Casimir bounds for Cr₇ as a ring of 7 with third-neighbour bonds

All 7 sites are Cr³⁺ (s = 3/2). H = Σ J Sᵢ·Sⱼ over 14 bonds (model values, cm⁻¹):
J = 16 on 1–4, 1–5, 2–5, 2–6, 3–6, 3–7, 4–7
J = 10 on 1–2, 1–7, 2–3, 3–4, 4–5, 5–6, 6–7
Bound E₀, the lowest of its 16,384 energies, by splitting H into solvable pieces.

Bounds are rounded outwards (lower ones down, upper ones up). Gaps, the slack and its shares come from the printed numbers.

If H is a sum of pieces, E₀ is at least the sum of their lowest eigenvalues. S(A) sums the spins on the sites A, so S(A)² = Σ s(s+1) + 2Σ Sᵢ·Sⱼ. Two such spins of sizes a and b, coupled to c (written a ⊗ b → c), have S(A)·S(B) = [c(c+1) − a(a+1) − b(b+1)]/2. Images are under the 14 symmetries generated by (2 7)(3 6)(4 5) and (1 2 3 4 5 6 7).

Minimizing each bond, E₀ ≥ −7×10×(3/2)×(3/2 + 1) − 7×16×(3/2)×(3/2 + 1) = −682.5. That would need S₁·S(2,4,5,7) = −4×3.75 = −15, below its minimum −10.5.

A star is a site with some of its neighbours. A linear program shares the couplings among stars:
  2 S₁·S(2,4,5,7) ≥ −2×(3/2)×(6 + 1) = −21 [7 images]
  3 S₁·S(2,4,5) ≥ −3×(3/2)×(9/2 + 1) = −24.75 [14 images]
Pairs in several pieces get their full J: 2×3 + 2×2 = 10 on 1–2; 4×3 + 2×2 = 16 on 1–4 (and pairs equivalent by symmetry). So E₀ ≥ −7×21 − 14×24.75 = −493.5. No weights do better: ⟨Sᵢ·Sⱼ⟩ = −2.25 on 1–2, 1–7, 2–3, 3–4, 4–5, 5–6, 6–7; −3 on 1–4, 1–5, 2–5, 2–6, 3–6, 3–7, 4–7 obeys all such inequalities at this energy. But it makes S(1,2,5)² = 11.25 + 2×(−2.25 − 2×3) = −5.25, below its minimum 0.75.

Adding triangles:
  S₁·S(2,7) ≥ −(3/2)×(3 + 1) = −6; likewise S₂·S(1,3), S₃·S(2,4), S₄·S(3,5), S₅·S(4,6), S₆·S(5,7) and S₇·S(1,6)
  4 S(1,2,5)² ≥ 4×(1/2)×(3/2) = 3; likewise S(1,4,5)², S(1,4,7)², S(2,3,6)², S(2,5,6)², S(3,4,7)² and S(3,6,7)²
Pairs in several pieces get their full J: 8 + 2×1 = 10 on 1–2; 2×8 = 16 on 1–4 (and pairs equivalent by symmetry). Subtract the squares' s(s+1) terms, 84×3.75 = 315. So E₀ ≥ −7×6 + 7×3 − 315 = −336. Bicliques such as S(1,3)·S(2,4,7) gain nothing.

S(A)², S(B)² and S(A)·S(B) commute, so mixed pieces are solvable too, bonded or not:
  (655/122) S(1…7)² ≥ (655/122)×(1/2)×(3/2) = 1965/488
  −(225/244) S(1,4)·S(2,3,6) + (99/488) S(1,4)² + (135/244) S(2,3,6)² is least at 3 ⊗ 5/2 → 11/2: −(225/244)×(15/2) + (99/488)×12 + (135/244)×(35/4) = 351/976 [7 images]
  −(215/61) S₁·S(3,6) + (645/488) S(3,6)² is least at 3/2 ⊗ 2 → 7/2: −(215/61)×3 + (645/488)×6 = −645/244 [7 images]
Pairs in several pieces get their full J: 655/61 + 135/122 − 2×225/244 = 10 on 1–2; 655/61 − 4×225/244 − 2×215/61 = 0 on 1–3; 655/61 + 645/244 + 2×135/122 + 99/244 = 16 on 1–4 (and pairs equivalent by symmetry). Subtract the squares' s(s+1) terms, (17213/244)×(15/4) = 258195/976. So E₀ ≥ 1965/488 + 7×351/976 − 7×645/244 − 258195/976 = −67467/244.

Any state's mean energy bounds E₀ from above. A collinear state with 2, 4, 6 down frustrates 1–5, 1–7, 2–6, 3–7 and gives −4×36 − 6×22.5 + 22.5 + 3×36 = −148.5. In a coupled state Sᵢ acts as gᵢS(A) (projection theorem), with g = 1 at first. Joining A to B adds the energy K times the product S(A)·S(B), where K = Σ J gᵢgⱼ over the bonds between them:
  Align S(1,3) to 3: g = 1/2.
  Align S(4,6) to 3: g = 1/2.
  S(1,3) with S₂, 3 ⊗ 3/2 → 3/2: product (3.75 − 12 − 3.75)/2 = −6, K = 2×10×(1/2) = 10, energy −60; g scales by (12 − 6)/3.75 = 8/5 and −3/5.
  S(4,6) with S₅, 3 ⊗ 3/2 → 3/2: product (3.75 − 12 − 3.75)/2 = −6, K = 2×10×(1/2) = 10, energy −60; g scales by (12 − 6)/3.75 = 8/5 and −3/5.
  S(1,2,3) with S(4,5,6), 3/2 ⊗ 3/2 → 2: product (6 − 3.75 − 3.75)/2 = −0.75, K = 2×16×(4/5)×(4/5) + 2×16×(−3/5)×(4/5) + 16×(−3/5)×(−3/5) + 10×(4/5)×(4/5) = 17.28, energy −12.96; g scales by 1/2 and 1/2.
  S(1…6) with S₇, 2 ⊗ 3/2 → 1/2: product (0.75 − 6 − 3.75)/2 = −4.5, K = 2×10×(2/5) + 2×16×(2/5) = 20.8, energy −93.6.
So E₀ ≤ −2×60 − 12.96 − 93.6 = −226.56, with S = 1/2.

method | certified E₀ | relative gap to −257.56
14 bonds | ≥ −682.50 | 165%
+ 77 stars | ≥ −493.50 | 92%
+ 7 triangles | ≥ −336.00 | 30%
+ 21 bicliques | ≥ −336.00 | 30%
15 pieces as above | ≥ −276.51 | 7.4%
SDP, ⟨O†O⟩ ≥ 0 for O linear in the spins (3 moments, <0.1 s) | ≥ −329.97 | 28%
SDP, O quadratic (27 moments, <0.1 s) | ≥ −268.46 | 4.2%
collinear | ≤ −148.50 | 42%
coupled | ≤ −226.56 | 12%
diagonalization (blocks ≤ 426, 0.2 s) | −257.57 to −257.56 | 0

Uncertified ⟨Sᵢ·Sⱼ⟩, averaged over images, in one of the degenerate ground states (coupled state in brackets): −2.34 (−2.30) on 1–2, −0.84 (−0.59) on 1–4. The last split's slack, −257.56 + 276.51 = 18.95, divides among its pieces by how far their means in that state (from unrounded correlations) exceed their minima:
piece | mean | minimum | share with images
−(225/244) S(1,4)·S(2,3,6) + (99/488) S(1,4)² + (135/244) S(2,3,6)² | 2.28 | 351/976 | 71%
−(215/61) S₁·S(3,6) + (645/488) S(3,6)² | −1.86 | −645/244 | 29%
(655/122) S(1…7)² | 1965/488 | 1965/488 | 0%

Diagonalization finds S = 1/2 for the ground state. It puts other total spins, led by 3/2, above −240.55, so at least 17.01 cm⁻¹ higher.